Whole electrons as constraints: MgH₂⁻ as the Mg–H1 bond stretches, (5e, 6o)

The model geometry is C2v, with these bond lengths in Å: each Mg–H 1.81. Angle: H1–Mg–H2 119°. From there Mg–H1 is set to r = 1.81, 3.6, 4.5 and 5.8 Å, the pieces moving rigidly. At each point H is the Coulomb Hamiltonian of 5 electrons in the 6 active orbitals of a ²A′ CASSCF/cc-pVTZ solution, with 5 inner orbitals (4 a′, 1 a″) kept full. This finite model is defined by its integrals in double precision, and its lower bounds say nothing about the continuum.

The active orbitals are rotated to diagonalize their Löwdin population on one side of the bond, A (Mg and H2), assigned to A if that exceeds ½, and made natural within each side. At 5.8 Å, A has orbitals 1, 2, 3, 4 and 5 of these (Cs labels), where outer means beyond the valence shells:
1 (a′): σ(Mg–H2); H2 1s 74%, Mg 3s 18%
2 (a′): on Mg; Mg 3s 69%, Mg 3p 19%
3 (a′): Mg 3p
4 (a′): σ*(Mg–H2); Mg 3p 56%, H2 1s 18%, non-valence 17%
5 (a″): outer H2 p
6 (a′): H1 1s

E(r) is H's lowest doublet eigenvalue, in millihartree (mEh) from −200.763 hartree, and the stretching energy is E(5.8 Å) − E(1.81 Å). Do the density-matrix lower bounds share out fractions of an electron, and what does it buy to forbid that?

Energy bounds are rounded outwards (lower ones down, upper ones up). The gaps and percentages that follow come from the printed numbers, and are rounded up where marked ≤.

⟨H⟩ is linear in the one- and two-electron density matrices (the moments), so its minimum under conditions that every state obeys is a lower bound, here certified in interval arithmetic. The minimizing moments are called the optimum. With annihilators a, occupations n = a†a and their total N, ⟨B†B⟩ ≥ 0 for any linear combination B of monomials aa (D), a†a† (Q) or a†a (G). For aaa (T1) or a†aa (T2), the three-electron terms cancel in ⟨B†B + BB†⟩ ≥ 0. With S_z = S = 1/2, the sum rules are ⟨X(N↑ − 3)⟩ = ⟨X(N↓ − 2)⟩ = ⟨XS₊⟩ = 0 for X = 1 or a†a.

A count K, meaning a sum of occupations with integer coefficients, has integer eigenvalues, so ⟨(K − j)(K − j − 1)⟩ ≥ 0 for every whole j. This cut is linear in the moments. It says that if ⟨K⟩ has the fractional part f, then K's variance is at least f(1 − f), where G only asks for 0.

Full CI gives a numerically exact trial state Ψ, and a stretching energy of 78.554 mEh. Each lower bound below is followed by its gap to the trial energy, as a share of that. N_A counts the active electrons on A, and is listed by its mean and variance (rounded and uncertified).
r | E ≤ | N_A in Ψ | E ≥ by DQG | its N_A | E ≥ by DQG+T1+T2 | its N_A
1.81 Å | −0.010 | 4.029, 0.382 | −0.306 (0.38%) | 4.029, 0.382 | −0.012 (≤ 0.0026%) | 4.029, 0.382
3.6 Å | 55.474 | 3.712, 0.261 | 54.977 (0.63%) | 3.713, 0.260 | 55.472 (≤ 0.0026%) | 3.712, 0.261
4.5 Å | 72.913 | 3.654, 0.243 | 72.362 (0.70%) | 3.657, 0.242 | 72.911 (≤ 0.0026%) | 3.654, 0.243
5.8 Å | 78.544 | 3.998, 0.003 | 78.188 (0.45%) | 3.998, 0.003 | 78.543 (≤ 0.0013%) | 3.998, 0.003
At 5.8 Å neither optimum clearly breaks the cut for N_A, but other counts can still be too sharp.

At 5.8 Å, Ψ has the leading weights |220001⟩ 0.924, |202001⟩ 0.055, |020201⟩ 0.010, |020021⟩ 0.0045 (digits are occupations), and the mean occupations 1.97, 1.88, 0.11, 0.03, 0.01, 1.00. The DQG optimum has 1.97, 1.88, 0.12, 0.03, 0.01, 1.00. A search over coefficients 0 and ±1 now adds, one at a time, cuts that are violated by over 0.001 (n with no arrow counts both spins). Each line describes the optimum under the cuts above it, only the first few are shown, and a sum marked ≈ was taken before rounding. From DQG, each line's cut is the best of up to six tried.

From DQG, where E ≥ 78.188:
K = n₂↑ + n₃↑ + n₄↑ + n₅↓ + n₆↑ − n₃↓ − n₄↓ − n₅↑ has the mean 1.9416 and the variance 0.0530, below 0.9416×0.0584 = 0.0550 (in Ψ, 1.9422 and 0.0545). Imposing ⟨(K − 1)(K − 2)⟩ ≥ 0 gains next to nothing.
K = n₂↓ + n₃↓ + n₄↓ + n₅↑ + n₆↓ − n₃↑ − n₄↑ − n₅↓ has the mean 0.9409 and the variance 0.0545, below 0.9409×0.0591 = 0.0556 (in Ψ, 0.9418 and 0.0549). Imposing ⟨K(K − 1)⟩ ≥ 0 gives E ≥ 78.196, with 2.2% of the gap closed so far.

The lower bounds after a few rounds of such cuts, with the share of each gap that the cut for N_A alone closes, and that all of them close (– if the search found none violated by over 0.001 at the start, or there was no gap):
r | DQG and cuts | N_A alone | all cuts | DQG+T1+T2 and cuts | N_A alone | all cuts
1.81 Å | −0.306 (0.38%) | – | – | −0.012 (≤ 0.0026%) | – | –
3.6 Å | 54.977 (0.63%) | – | – | 55.472 (≤ 0.0026%) | – | –
4.5 Å | 72.362 (0.70%) | – | – | 72.911 (≤ 0.0026%) | – | –
5.8 Å | 78.196 (0.44%) | – | 2.2% | 78.543 (≤ 0.0013%) | – | –

At 5.8 Å, DQG with cuts (10 s, the whole search included) is still looser than DQG+T1+T2 without (7.0 s). In this orbital space the stretching energy is at least 78.188 − (−0.010) = 78.198 mEh by DQG, and at least 78.543 − (−0.010) = 78.553 by DQG+T1+T2.